Magnetization steps of spins 1/2 and 1 on a gyroelongated triangular cupola

Sites 1…6, 8, 10, 12, 13, 14, 15 have spin s = 1/2; sites 7, 9, 11 have spin s = 1. H = Σ J Sᵢ·Sⱼ over 33 bonds:
J = 2 on 1–2, 1–7, 2–9, 3–4, 3–9, 4–11, 5–6, 5–11, 6–7
J = 1 on the path 7–8–…–12, 1–6, 1–8, 1–13, 2–3, 2–8, 2–13, 3–10, 3–14, 4–5, 4–10, 4–14, 5–12, 5–15, 6–12, 6–15, 7–12, 13–14, 13–15, 14–15
Bound the lowest energy E(S) of each total spin. With M the total Sᶻ, which M are provably the ground state's in H − hM?

Bounds on E(S) are rounded outwards (lower ones down, upper ones up), and the largest ε is rounded up. Gaps, steps and percentages come from the printed numbers.

The polarized state has E(9) = 9×0.5 + 18×0.25 + 6×1 = 15. A magnon Σ uᵢS⁻ᵢ lowers this by ε if εuᵢ = Σⱼ J sⱼ(uᵢ − uⱼ). Here Σⱼ J sⱼ is 4.5 on {1…6}, 3 on {7…12} and 2 on {13,14,15}, which leads to ε(ε − 6)(ε³ − 10ε² + 29ε − 21)(ε⁵ − (35/2)ε⁴ + (229/2)ε³ − (693/2)ε² + (7629/16)ε − 1845/8)² = 0. The largest ε is just under 6.2274 (2-fold). With each spin split into 2s spins 1/2, magnons are bosons whose hard cores and SᶻSᶻ repulsion (J > 0) only raise the energy, so E(9 − k) ≥ 15 − 6.2274k, and ε is the saturation field.

For S = 6, split H − 5M into solvable pieces, whose minima add up to a lower bound. S(A) sums the spins on the sites A, and a ⊗ b → c gives the sizes of two spins and of their sum. M′ is a piece's own M:
  S₁·S₂ − 0.5M′ is least at 1/2 ⊗ 1/2 → 0: −0.75 − 0.5×0 = −0.75; likewise S₃·S₄ and S₅·S₆
  0.5 S(1,2,13)² − 1.5M′ is least at spin 1/2: 0.5×0.75 − 1.5×(1/2) = −0.375; likewise S(3,4,14)² and S(5,6,15)²
  0.5 S(1,6,7)² − M′ is least at spin 0: 0.5×0 − 1×0 = 0; likewise S(2,3,9)² and S(4,5,11)²
  0.5 S(1,7,8)² − 2M′ is least at spin 1: 0.5×2 − 2×1 = −1; likewise S(2,8,9)², S(3,9,10)², S(4,10,11)², S(5,11,12)² and S(6,7,12)²
  0.5 S(13,14,15)² − 1.5M′ is least at spin 1/2: 0.5×0.75 − 1.5×(1/2) = −0.375
Bonds in several pieces get their full J: 2×1 = 2 on 1–2, 1–7 (and bonds equivalent by symmetry). The pieces' fields total 2 + 1.5 + 1 + 0.5 = 5 on 1…6; 2×2 + 1 = 5 on 7, 9, 11; 2×2 = 4 on 8, 10, 12; 2×1.5 = 3 on 13, 14, 15. The field missing on single spins costs at most 3×1×(1/2) + 3×2×(1/2) = 4.5. Subtract the squares' s(s+1) terms, 20.25. The sum is −3×0.75 − 3×0.375 − 6×1 − 0.375 − 4.5 − 20.25 = −34.5, so at M = S, E(S) ≥ −34.5 + 5S.

A moment bound minimizes ⟨H⟩ requiring only ⟨O†O⟩ ≥ 0 for spin polynomials O of a given degree, and that S² acts as S(S+1) in the moments used. From degree 2 it also uses two facts about a sector's lowest state: ⟨[H, Sᵢ·Sⱼ×Sₖ]⟩ = 0, and ⟨[O, [H, O]]⟩ ≥ 0 for O = Σ c Sᵢ·Sⱼ. At S = 6 the sizes are 22 (<0.1 s) and 786 (3 s) moments. Certified bounds on E(S), with the pieces retuned for each S:
S | multiplets | magnons ≥ | pieces ≥ | degree 1 ≥ | degree 2 ≥ | trial ≤
8 | 14 | 8.772 | 8.500 | −4.726 | 8.439 | 8.773
7 | 93 | 2.545 | 2.000 | −8.870 | 2.370 | 2.787
6 | 389 | −3.683 | −4.500 | −12.218 | −2.922 | −2.631
5 | 1144 | −9.910 | −9.350 | −14.971 | −6.841 | −6.231
4 | 2493 | −16.137 | −13.000 | −17.212 | −9.803 | −9.084
3 | 4109 | −22.365 | −15.750 | −18.959 | −11.963 | −11.618
2 | 5068 | −28.592 | −18.125 | −20.240 | −13.586 | −13.201
1 | 4344 | −34.820 | −19.500 | −21.072 | −14.453 | −13.832
0 | 1727 | −41.047 | −19.500 | −21.473 | −14.648 | −14.112

Relative to the spectrum's width, about 15 + 14.112 = 29.112, the worst gaps to the trial energies are 93% for magnons (at S = 0), 19% for pieces (at S = 1), 46% for degree 1 (at S = 8) and 2.5% for degree 2 (at S = 4).

M = S is lowest wherever its trial energy − hS is below the lower bound − hS′ of every other spin S′. That proves these steps below saturation:
  M = 6 between h = −2.631 + 6.841 = 4.21 and 2.545 + 2.631 = 5.176
  M = 7 between h = 2.787 + 2.922 = 5.709 and 8.772 − 2.787 = 5.985
The widest of these, at 2/3 of the full M, spans 16% of the saturation field. The table leaves M = 0, 1, 2, 3, 4, 5 and 8 undecided.